Is the CCSD density matrix that of any state? Maleic anhydride (C₄H₂O₃) with C1–O1 and C4–O2 at 1.4 Å, (10e, 10o)

The model geometry is planar C2v, with these bond lengths in Å: C1–O1, C4–O2 1.19; C1–C2, C3–C4 1.49; C1–O3, C4–O3 1.37; C2–C3 1.33; C2–H1, C3–H2 1.07. Angles: O3–C1–C2 107°, O1–C1–C2 130°, H1–C2–C1 122°. From there C1–O1 and C4–O2 are set to 1.4 Å, the pieces moving rigidly. H is the Coulomb Hamiltonian of 10 electrons in the 10 natural orbitals of a ¹A₁ CASSCF/6-31G solution, with 20 inner orbitals (11 a₁, 1 b₁, 8 b₂) kept full. This finite model is defined by its integrals in double precision, and its lower bounds say nothing about the continuum.

Orbitals (C2v labels; main atomic weights):
1 (a₁): σ(C1–O1, C4–O2); O1/O2 2p 60%, C1/C4 2p 24%
2 (b₂): σ(C1–O1, C4–O2); O1/O2 2p 63%, C1/C4 2p 28%
3 (b₁): π(C–C); C2/C3 2p 70%, C1/C4 2p 16%
4 (a₂): π(C1–O1, C4–O2); O1/O2 2p 56%, C1/C4 2p 42%
5 (b₁): mixed π; O1/O2 2p 64%, C2/C3 2p 24%
6 (a₂): mixed π; O1/O2 2p 38%, C1/C4 2p 35%
7 (b₁): π*(C–O, C–C); C1/C4 2p 57%, O1/O2 2p 25%
8 (a₂): π*(C–C); C2/C3 2p 71%, C1/C4 2p 22%
9 (a₁): σ*(C1–O1, C4–O2); O1/O2 2p 35%, C1/C4 2s 28%, C1/C4 2p 23%
10 (b₂): σ*(C1–O1, C4–O2); C1/C4 2p 33%, O1/O2 2p 32%, C1/C4 2s 19%

The determinant Φ with occupations |2222200000⟩ lies at −376.9172 hartree. E is H's lowest singlet eigenvalue, in millihartree (mEh) from there, and −E will be called the correlation energy. Which positivity conditions do the CCSD moments break, and does that take the CCSD energy below E?

Energy bounds are rounded outwards (lower ones down, upper ones up), and the Hartree–Fock, MP2, CCSD and CCSD(T) energies towards E. The bounds' gaps, and the percentages that follow, come from the printed numbers.

⟨H⟩ is linear in the one- and two-electron density matrices (the moments), so its minimum under conditions that every state obeys is a lower bound, here certified in interval arithmetic. The minimizing moments are called the optimum. With annihilators a, occupations n = a†a and their total N, ⟨B†B⟩ ≥ 0 for any linear combination B of monomials aa (D), a†a† (Q) or a†a (G). For aaa (T1) or a†aa (T2), the three-electron terms cancel in ⟨B†B + BB†⟩ ≥ 0. The moments are spin-invariant, and obey the sum rules ⟨X(N − 10)⟩ = ⟨XS_z⟩ = 0 for X = 1 or a†a.

Full CI (4,936 ¹A₁ functions) gives a state Ψ with the leading weights |2222200000⟩ 0.807, |2221111000⟩ 0.029, |2222020000⟩ 0.028, |2212110100⟩ 0.017, |1122200011⟩ 0.0080, |2220220000⟩ 0.0075. Ψ proves E ≤ −239.831 and is numerically exact, so a lower bound's gap to that is its own slack. MP2, CCSD (iterated from the CISD amplitudes) and CCSD(T) are floating-point values for the same H, on the restricted Hartree–Fock solution that Φ relaxes to. Its HOMO–LUMO gap is 0.44 hartree. In mEh from Φ, it lies at −3.426, MP2 at −193.134, CCSD at −234.802 and CCSD(T) at −237.764.

The CCSD moments are symmetrized matrix elements between its left (Λ) and right states. They obey the sum rules and give its energy, but since the two states differ, squares need not be positive. Like the optima, they are uncertified. In this selection, n with no arrow counts both spins, and S is an orbital's spin.
rounded mean of | Ψ | CCSD | DQG+T1+T2 | DQG
n₁ | 1.958 | 1.961 | 1.957 | 1.953
n₂ | 1.956 | 1.959 | 1.954 | 1.951
n₃ | 1.923 | 1.926 | 1.922 | 1.916
n₄ | 1.897 | 1.903 | 1.897 | 1.886
n₅ | 1.848 | 1.861 | 1.846 | 1.805
n₆ | 0.175 | 0.161 | 0.177 | 0.224
n₇ | 0.089 | 0.083 | 0.088 | 0.094
n₈ | 0.068 | 0.065 | 0.068 | 0.075
n₉ | 0.045 | 0.042 | 0.047 | 0.051
n₁₀ | 0.041 | 0.039 | 0.042 | 0.045
a†₆↑a†₆↓a₅↓a₅↑ | −0.162 | −0.156 | −0.165 | −0.233
a†₈↑a†₈↓a₃↓a₃↑ | −0.089 | −0.092 | −0.089 | −0.104
a†₆↑a†₆↓a₄↓a₄↑ | −0.087 | −0.086 | −0.085 | −0.073
S₆·S₇ | −0.026 | −0.026 | −0.026 | −0.027
S₄·S₅ | −0.025 | −0.024 | −0.025 | −0.018

An eigenvalue is the least value of a condition's mean square over B with coefficients of norm 1. For the CCSD moments:
condition | eigenvalue | its operator B
D | −0.00056 | 0.87 a₇↓a₇↑ + 0.43 a₈↓a₈↑ − 0.13 a₆↓a₆↑ + 0.13 a₈↓a₆↑ − 0.13 a₈↑a₆↓ + …
Q | −0.00037 | 0.88 a†₄↑a†₄↓ + 0.27 a†₃↑a†₃↓ − 0.21 a†₃↑a†₅↓ + 0.21 a†₃↓a†₅↑ − 0.14 a†₂↑a†₂↓ + …
G | −0.00046 | 0.61 a†₄↑a₇↑ − 0.61 a†₄↓a₇↓ + 0.27 a†₅↑a₈↑ − 0.27 a†₅↓a₈↓ − 0.17 a†₅↑a₆↑ + …
T1 | above −10⁻⁵ | –
T2 | −0.0028 | 0.31 n₆↓a₆↑ + 0.29 n₇↓a₆↑ + 0.29 n₈↓a₆↑ + 0.19 n₉↓a₆↑ + 0.19 n₈↑a₆↑ + …

CCSD violates D, for example on orbitals 4 [π(C1–O1, C4–O2)], 5, 6 [mixed π] and 7 [π*(C–O, C–C)]. Take B₁ = a₅↑a₄↑ and B₂ = a₇↑a₆↑.
rounded mean of | Ψ | CCSD
B₁†B₁ = n₄↑n₅↑ | 0.87654 | 0.88239
B₂†B₂ = n₆↑n₇↑ | 0.00399 | 0.00038
B₁†B₂ = a†₄↑a†₅↑a₇↑a₆↑ | −0.01883 | −0.01943
In the last column the cross term's size exceeds the Cauchy–Schwarz limit √(0.88239×0.00038) = 0.01831. For B = B₁ + 38B₂, ⟨B†B⟩ = 0.88239 + 1444×0.00038 − 76×0.01943 = −0.04557, against 5.20702 in Ψ.

CCSD violates Q, for example on orbitals 4 [π(C1–O1, C4–O2)], 5, 6 [mixed π] and 7 [π*(C–O, C–C)]. Take B₁ = a†₆↑a†₇↑ and B₂ = a†₄↑a†₅↑.
rounded mean of | Ψ | CCSD
B₁†B₁ = (1−n₆↑)(1−n₇↑) = 1 − n₆↑ − n₇↑ + n₆↑n₇↑ | 0.87214 | 0.87798
B₂†B₂ = (1−n₄↑)(1−n₅↑) = 1 − n₄↑ − n₅↑ + n₄↑n₅↑ | 0.00379 | 0.00035
B₁†B₂ = a₇↑a₆↑a†₄↑a†₅↑ = a†₄↑a†₅↑a₇↑a₆↑ | −0.01883 | −0.01943
In the last column the cross term's size exceeds the Cauchy–Schwarz limit √(0.87798×0.00035) = 0.01753. For B = B₁ + 36B₂, ⟨B†B⟩ = 0.87798 + 1296×0.00035 − 72×0.01943 = −0.06738, against 4.42822 in Ψ.

CCSD violates G, for example on orbitals 4 [π(C1–O1, C4–O2)], 5, 6 [mixed π] and 7 [π*(C–O, C–C)]. Take B₁ = a†₄↑a₆↓ and B₂ = a†₅↑a₇↓.
rounded mean of | Ψ | CCSD
B₁†B₁ = (1−n₄↑)n₆↓ = n₆↓ − n₄↑n₆↓ | 0.02125 | 0.01703
B₂†B₂ = (1−n₅↑)n₇↓ = n₇↓ − n₅↑n₇↓ | 0.01464 | 0.01109
B₁†B₂ = a†₆↓a₄↑a†₅↑a₇↓ = −a†₅↑a†₆↓a₇↓a₄↑ | 0.01404 | 0.01381
In the last column the cross term's size exceeds the Cauchy–Schwarz limit √(0.01703×0.01109) = 0.01374. For B = 4B₁ − 5B₂, ⟨B†B⟩ = 16×0.01703 + 25×0.01109 − 40×0.01381 = −0.00267, against 0.14440 in Ψ.

The lower bounds L are:
conditions | L | gap over −E | seconds
DQ | −3450.313 | 1339% | 0.6
DQG | −258.152 | 7.6% | 0.9
DQG+T1 | −246.761 | 2.9% | 2.7
DQG+T1+T2 | −241.195 | 0.57% | 21
Each comes with an identity ⟨H⟩ − L = a sum of squares, which holds for any moments that obey the sum rules. Split by condition, the certificates found give, in mEh:
certificate | moments | D | Q | G | T1 | T2 | rounding | ⟨H⟩ − L
DQ | Ψ | 1573.319 | 1637.162 | – | – | – | 0.001 | 3210.482
DQ | CCSD | 1568.136 | 1647.376 | – | – | – | −0.001 | 3215.511
DQG | Ψ | 2.744 | 1.765 | 13.810 | – | – | 0.002 | 18.321
DQG | CCSD | 2.990 | 2.080 | 18.280 | – | – | 0.000 | 23.350
DQG+T1 | Ψ | 0.676 | 0.221 | 4.143 | 1.890 | – | 0.000 | 6.930
DQG+T1 | CCSD | 0.111 | 0.085 | 9.622 | 2.141 | – | 0.000 | 11.959
DQG+T1+T2 | Ψ | 0.004 | 0.003 | 0.722 | 0.012 | 0.623 | 0.000 | 1.364
DQG+T1+T2 | CCSD | 0.031 | 0.007 | 2.695 | 0.034 | 3.626 | 0.000 | 6.393

CCSD is at least 5.029 mEh above E (about 2.1% of −E), although no state has its moments. CCSD(T) is at least 2.067 mEh above E (about 0.86% of −E). MP2 is at least 46.697 mEh above E (about 19% of −E).